The mixture A₄B₂C₂ in a two-dimensional trap, with Coulomb forces

Four bosons A of mass 1, two bosons B of mass 6 and two bosons C of mass 4 move in ℝ², each with p²/2m + ½mx² (ħ = ω = 1). A pair at distance r has V = 0.1/r for AA, V = 0.3/r for AB, V = 0.2/r for AC, V = 0.9/r for BB, V = 0.6/r for BC and V = 0.4/r for CC. E is the ground-state energy.

Bounds, including those on the pairs' levels, are rounded outwards (lower ones down, upper ones up). The gap and its percentage come from the printed numbers.

The total mass is 4 + 12 + 8 = 24. Post's identity makes H − 1 a sum of pair terms ½wp² + ½kr² + V, with k = mm′/24 and w = (m + m′)²/(24mm′). Bazley's projection certifies their levels.
pair | number | k | w | √(wk) | first order | level ≥
AA | 6 | 1/24 | 1/6 | 0.08333 | 0.0833 + 0.1253 | 0.1797
AB | 8 | 1/4 | 49/144 | 0.2917 | 0.2917 + 0.4923 | 0.6616
AC | 8 | 1/6 | 25/96 | 0.2083 | 0.2083 + 0.3171 | 0.4517
BB | 1 | 3/2 | 1/6 | 0.5000 | 0.5000 + 2.7630 | 2.0251
BC | 4 | 1 | 25/144 | 0.4167 | 0.4167 + 1.6475 | 1.4181
CC | 1 | 2/3 | 1/6 | 0.3333 | 0.3333 + 1.0027 | 0.9898
So E ≥ 1 + 6 × 0.1797 + 8 × 0.6616 + 8 × 0.4517 + 2.0251 + 4 × 1.4181 + 0.9898 = 19.6719.

The internal kinetic energy of A₄, B₂ and C₂ can be reshared, since any normalized mix of pᵢ − P/N, pⱼ − P′/N′ and two species' relative momentum is conjugate to r, with P and P′ their total momenta. A share s from N bosons of total mass M gives like pairs w = 4s/M, and n unlike pairs √w = Σ√(s(N − 1)²/Mn) + √((M + M′)²/24MM′n). A gives 0.17 (was 1/6) to AA, 0.5 (was 1/2) to AB and 0.33 (was 1/3) to AC; B gives 0.15 (was 1/6) to AB, 0.52 (was 1/2) to BB and 0.33 (was 1/3) to BC; C gives 0.15 (was 1/6) to AC, 0.52 (was 1/2) to BC and 0.33 (was 1/3) to CC (1.1 s to optimize).
pair | w, rounded down | √(wk) | first order | level ≥
AA | 0.17 × 1 ≥ 0.17000 | 0.08416 | 0.0842 + 0.1247 | 0.1804
AB | [√(0.5 × 9/32) + √(0.15 × 1/96) + √(1/36)]² ≥ 0.33778 | 0.2906 | 0.2906 + 0.4932 | 0.6608
AC | [√(0.33 × 9/32) + √(0.15 × 1/64) + √(3/128)]² ≥ 0.25619 | 0.2066 | 0.2066 + 0.3184 | 0.4504
BB | 0.52 × 1/3 ≥ 0.17333 | 0.5099 | 0.5099 + 2.7360 | 2.0332
BC | [√(0.33 × 1/48) + √(0.52 × 1/32) + √(25/576)]² ≥ 0.17533 | 0.4187 | 0.4187 + 1.6435 | 1.4197
CC | 0.33 × 1/2 ≥ 0.16500 | 0.3317 | 0.3317 + 1.0052 | 0.9885
Now E ≥ 1 + 6 × 0.1804 + 8 × 0.6608 + 8 × 0.4504 + 2.0332 + 4 × 1.4197 + 0.9885 = 19.6725.

From above take exp(−½Σar²), with a = 0.024 for AA, 0.14 for AB, 0.1 for AC, 0.33 for BB, 0.33 for BC and 0.3 for CC. A pair has ⟨r²⟩ = R and ⟨1/r⟩ = √(π/R), where R is its resistance in a network of conductances a. Modes within A have stiffness 4 × 0.024 + 2 × 0.14 + 2 × 0.1 = 0.576, within B have stiffness 4 × 0.14 + 2 × 0.33 + 2 × 0.33 = 1.88 and within C have stiffness 4 × 0.1 + 2 × 0.33 + 2 × 0.3 = 1.66. Energies are rounded up.
pair | R | (1/2)a(1/m + 1/m′) | (1/2)kR | ⟨V⟩ | all such pairs
AA | 2/0.576 ≈ 3.472 | 0.0240 | 0.0724 | 0.0952 | 1.1496
AB | (3/4)/0.576 + (1/2)/1.88 + 1/1.618 ≈ 2.186 | 0.0817 | 0.2733 | 0.3597 | 5.7176
AC | (3/4)/0.576 + (1/2)/1.66 + 1/1.4059 ≈ 2.3146 | 0.0625 | 0.1929 | 0.2331 | 3.9080
BB | 2/1.88 ≈ 1.0638 | 0.0550 | 0.7979 | 1.5467 | 2.3996
BC | (1/2)/1.88 + (1/2)/1.66 + 1/1.7867 ≈ 1.1269 | 0.0688 | 0.5635 | 1.0019 | 6.5368
CC | 2/1.66 ≈ 1.20482 | 0.0750 | 0.4017 | 0.6460 | 1.1227
With the centre of mass, E ≤ 21.8343.

So 19.6725 ≤ E ≤ 21.8343. The gap 2.1618 is 19% of the trial state's Σ|⟨V⟩| = 11.5, and resharing gained little. Gaussians of the unrounded widths overshoot the reshared levels by totals of 0.0701 for AA, 0.3957 for AB, 0.2475 for AC, 0.3928 for BB, 0.8940 for BC and 0.1277 for CC, leaving 0.0340 for the trial state's extra kinetic energy and rounding.

Scaling every V gives:
V for AB | A's share to AB | Post | reshared | upper
0.06/r | 0.49 | 11.102 | 11.104 | 11.290
1.2/r | 0.5 | 39.478 | 39.478 | 49.472